Consistent marginals for the spin-2 XXZ chain with a field along x

Each site n ∈ ℤ has a spin Sₙ of length 2 (ħ = 1), and

H = Σₙ [SˣₙSˣₙ₊₁ + SʸₙSʸₙ₊₁ + 1.5 SᶻₙSᶻₙ₊₁ − 4 Sˣₙ].

Bound the ground-state energy per site, e, by requiring a cluster's density matrix to look translation invariant.

Gaps and percentages come from the printed, rounded numbers, unless stated otherwise.

On S₁S₂S₃, sharing each term equally among its copies gives

K = (1/2) (Sˣ₁Sˣ₂ + Sʸ₁Sʸ₂ + Sˣ₂Sˣ₃ + Sʸ₂Sʸ₃) + (3/4) (Sᶻ₁Sᶻ₂ + Sᶻ₂Sᶻ₃) − (4/3) (Sˣ₁ + Sˣ₂ + Sˣ₃),

whose translates add up to H. The lowest of the 125 levels of K is −8.5834. So e ≥ −8.584 (bounds are verified and rounded outwards). Averaged over translations, the true state has the same reduced density matrix (marginal) on S₁S₂ and S₂S₃, and minimizing ⟨K⟩ under that condition raises the bound to −7.911. To see what matters, each row below requires one more operator to have the same mean on all its copies in the cluster. Each was picked for its gain and simplicity, from up to 13 tried at that step.

operator | copies' means in the previous optimal density matrix | e ≥ | part of the full gain so far | lost if only this row is dropped (from unrounded values)
Sˣₙ | 1.35, −0.52, 1.35 | −7.984 | 89% | 14%
(Sᶻₙ)² | 3.42, 3.27, 3.42 | −7.946 | 95% | 5%
(Sˣₙ)² | 1.30, 1.47, 1.30 | −7.928 | 97% | 2%
Sᶻₙ(Sᶻₙ₊₁)³ | −11.476, −11.400 | −7.926 | 98% | 0.7%
Sˣₙ(Sᶻₙ₊₁)² | 2.77, 2.69 | −7.921 | 99% | 0.7%

The multipliers of these conditions add terms that cancel between translates. Rounded, they give the certificate

K′ = 0.5 (Sˣ₁Sˣ₂ + Sʸ₁Sʸ₂) + 0.5 (Sˣ₂Sˣ₃ + Sʸ₂Sʸ₃) + 0.75 Sᶻ₁Sᶻ₂ + 0.75 Sᶻ₂Sᶻ₃ − 0.8 Sˣ₁ − 2.5 Sˣ₂ − 0.7 Sˣ₃ + 0.1 (Sᶻ₁)² − 0.7 (Sᶻ₂)² + 0.6 (Sᶻ₃)² − 0.1 (Sˣ₁)² + 0.2 (Sˣ₂)² − 0.1 (Sˣ₃)² − 0.1 Sᶻ₁(Sᶻ₂)³ + 0.1 Sᶻ₂(Sᶻ₃)³ + 0.1 Sˣ₁(Sᶻ₂)² − 0.1 Sˣ₂(Sᶻ₃)².

The lowest of the 125 levels of K′ is −7.9371. So e ≥ −7.938. The last row's −7.921 uses the multipliers before rounding, and the full −7.911 uses all the conditions, in separate certificates.

Matrix-product states of bond dimension χ give e ≤ −7.853 (χ = 2), −7.862 (χ = 4) and −7.863 (χ = 8 to 32). The best product state found has −7.600, so the correlation energy is about 0.263. The table's three lower bounds impose no condition, equal means for the terms of H, and equal marginals. The gap from the third to −7.863 is given relative to the correlation energy.

cluster | states | no condition | terms of H | marginals | gap | time
S₁S₂ | 25 | −8.300 | −8.300 | −8.300 | 166% | 0.02 s
S₁S₂S₃ | 125 | −8.584 | −7.984 | −7.911 | 18% | 0.4 s

Hence −7.911 ≤ e ≤ −7.863. The lower bound comes from the marginals on S₁S₂S₃, by a separate certificate that is not printed. On S₁S₂S₃, operators outside H close 60% of the gap left at −7.984.

uncertified mean | optimum on 3 spins | trial state
SˣₙSˣₙ₊₁ + SʸₙSʸₙ₊₁ | −0.351 | −0.101
SᶻₙSᶻₙ₊₁ | −3.110 | −3.209
Sˣₙ | 0.724 | 0.737
(Sᶻₙ)² | 3.328 | 3.428
(Sˣₙ)² | 1.411 | 1.437
Sᶻₙ(Sᶻₙ₊₁)³ | −11.500 | −11.917
Sˣₙ(Sᶻₙ₊₁)² | 2.691 | 2.823

The optimum has entropy 0.50 bits on S₁S₂S₃ but 1.46 on S₁S₂, a drop that no translation-invariant state can have.

With coefficient g on O = Sˣₙ, equal marginals within S₁S₂S₃ and freshly optimized trial states with χ ≤ 16 give:

g | e ≥ | e ≤ | product state | gap | ⟨O⟩ at the optimum | in the trial state
−1 | −6.535 | −6.502 | −6.100 | 8.2% | 0.176 | 0.178
−2 | −6.805 | −6.770 | −6.400 | 9.5% | 0.363 | 0.359
−4 | −7.911 | −7.863 | −7.600 | 18% | 0.724 | 0.737
−6 | −9.784 | −9.733 | −9.600 | 38% | 1.177 | 1.136
−8 | −12.481 | −12.422 | −12.400 | 268% | 1.579 | 1.560